Temple and Lehmann bounds for an ion with a frozen exponential core in the s wave

In the continuum in three dimensions, H = −½∇² + V(r) in atomic units, with V(r) = −6/r − 2(1/r + 6)e^(−12r). Bound the lowest level E with ℓ = 0, using N-term polynomials in r times r e^(−8r) or in r² times r e^(−15r²) as reduced radial functions. Errors are relative to the binding energy.

Bounds are rounded outwards (lower ones down, upper ones up), and Temple's parameter ρ is rounded down. Errors and the gap come from the printed numbers.

Temple's bound, E ≥ ⟨H⟩ − σ²/(ρ − ⟨H⟩) with σ² = ⟨H²⟩ − ⟨H⟩², follows from (H − E)(H − ρ) ≥ 0. It needs a ρ above ⟨H⟩ and no higher than the rest of this sector's spectrum. Interval arithmetic shows V ≥ −8/r. That Coulomb potential, a constant plus ½[−b/r] with b = 16, adds ½[−b²/(2n + 2)²] to that constant for n nodes. It therefore has its second level at ½[−(16/4)²] ≈ −8.00, so take ρ = −8. For reference, node counting gives −23.5825394 < E < −23.5825392. The tables give the N-term Ritz upper bound, that state's variance and Temple bound, and Lehmann's lower bound. Brackets give errors from the middle of the node count's interval.

For u = r e^(−8r), Hu/u = 2/r − 32 − 2e^(−12r)/r − 12e^(−12r). ⟨1/r⟩ = 8, ⟨e^(−12r)/r⟩ = 128/49 ≈ 2.612245 and ⟨e^(−12r)⟩ = 64/343 ≈ 0.1865889, so ⟨H⟩ ≈ −23.463557. The square is 4/r² − 128/r + 1024 − 8e^(−12r)/r² + 80e^(−12r)/r + 768e^(−12r) + 4e^(−24r)/r² + 48e^(−24r)/r + 144e^(−24r), so ⟨H²⟩ ≈ 512.0000 − 1024.0000 + 1024.0000 − 585.1429 + 208.9796 + 143.3003 + 204.8000 + 61.4400 + 9.2160 ≈ 554.5930 and σ² ≈ 4.0545. Temple subtracts 4.0545/15.464 ≈ 0.2622.
With u normalized and ru added, the matrices of 1, H and H² are S ≈ [[1, 0.1875], [0.1875, 0.046875]], H ≈ [[−23.4636, −4.61308], [−4.61308, −0.699255]] and G ≈ [[554.593, 104.19], [104.19, 67.9734]]. From the unrounded entries, Ritz's equation is λ² + 5.905476λ − 415.8706 ≈ 0. Lehmann's bound, the best Temple bound in the span, is the root below ρ of det(G − ρH − λ(H − ρS)), here λ² − 142.1046λ − 3925.208 ≈ 0.
N | Ritz | its σ² | its Temple bound | Lehmann
1 | −23.46 (0.52%) | 4.05 | −23.73 (0.63%) | −23.73 (0.63%)
2 | −23.558 (0.10%) | 8.00 | −24.08 (2.1%) | −23.677 (0.40%)
3 | −23.58223 (0.0013%) | 0.139 | −23.5912 (0.037%) | −23.5837 (0.0049%)
4 | −23.582506 (0.00014%) | 0.00526 | −23.58285 (0.0013%) | −23.58270 (0.00068%)
6 | −23.5825373 (8.5×10⁻⁶%) | 0.00778 | −23.58304 (0.0021%) | −23.582628 (0.00038%)
At N = 6 (80 ms), the Ritz state's innermost 1% of probability carries 91% of σ², and its outermost 1% carries under 1%. The node count's ρ = −5.1 would take Lehmann's bound to −23.582600 (0.00026%).

For u = r e^(−15r²), Hu/u = −6/r + 45 − 450r² − 2e^(−12r)/r − 12e^(−12r). ⟨1/r⟩ = 2√30/√π ≈ 6.18039, ⟨r²⟩ = 1/20 = 0.05, ⟨e^(−12r)/r⟩ ≈ 1.34622 and ⟨e^(−12r)⟩ ≈ 0.133603, so ⟨H⟩ ≈ −18.8780. The square is 36/r² − 540/r + 2025 + 5400r − 40500r² + 202500r⁴ + 24e^(−12r)/r² − 36e^(−12r)/r − 1080e^(−12r) + 1800r e^(−12r) + 10800r²e^(−12r) + 4e^(−24r)/r² + 48e^(−24r)/r + 144e^(−24r), so ⟨H²⟩ ≈ 2160.00 − 3337.41 + 2025.00 + 1112.47 − 2025.00 + 843.75 + 580.10 − 48.46 − 144.29 + 32.68 + 32.93 + 56.74 + 24.29 + 4.90 ≈ 1317.70 and σ² ≈ 961.32. Temple subtracts 961.32/10.878 ≈ 88.37.
Adding r²u gives S ≈ [[1, 0.05], [0.05, 0.00416667]], H ≈ [[−18.878, −0.933978], [−0.933978, −0.0164645]] and G ≈ [[1317.7, 32.5882], [32.5882, 3.0133]]. From the unrounded entries, Ritz's equation is λ² + 1.03503λ − 336.899 ≈ 0. Lehmann's is λ² + 32.3446λ − 5827.68 ≈ 0.
N | Ritz | its σ² | its Temple bound | Lehmann
1 | −18.87 (20%) | 961 | −107.3 (355%) | −107.3 (355%)
2 | −18.87 (20%) | 972 | −108.3 (359%) | −94.3 (300%)
3 | −21.34 (9.5%) | 957 | −93.1 (295%) | −68.6 (191%)
4 | −21.48 (8.9%) | 1010 | −96.5 (309%) | −66.0 (180%)
6 | −22.25 (5.7%) | 1035 | −94.9 (302%) | −57.4 (143%)
8 | −22.62 (4.1%) | 1037 | −93.6 (297%) | −53.2 (126%)
At N = 8 (1.5 s), the Ritz state's innermost 1% of probability carries 81% of σ², and its outermost 1% carries 1%.

With ρ = −8, the tables give at best −23.582628 ≤ E ≤ −23.5825373, a gap of 0.00038%.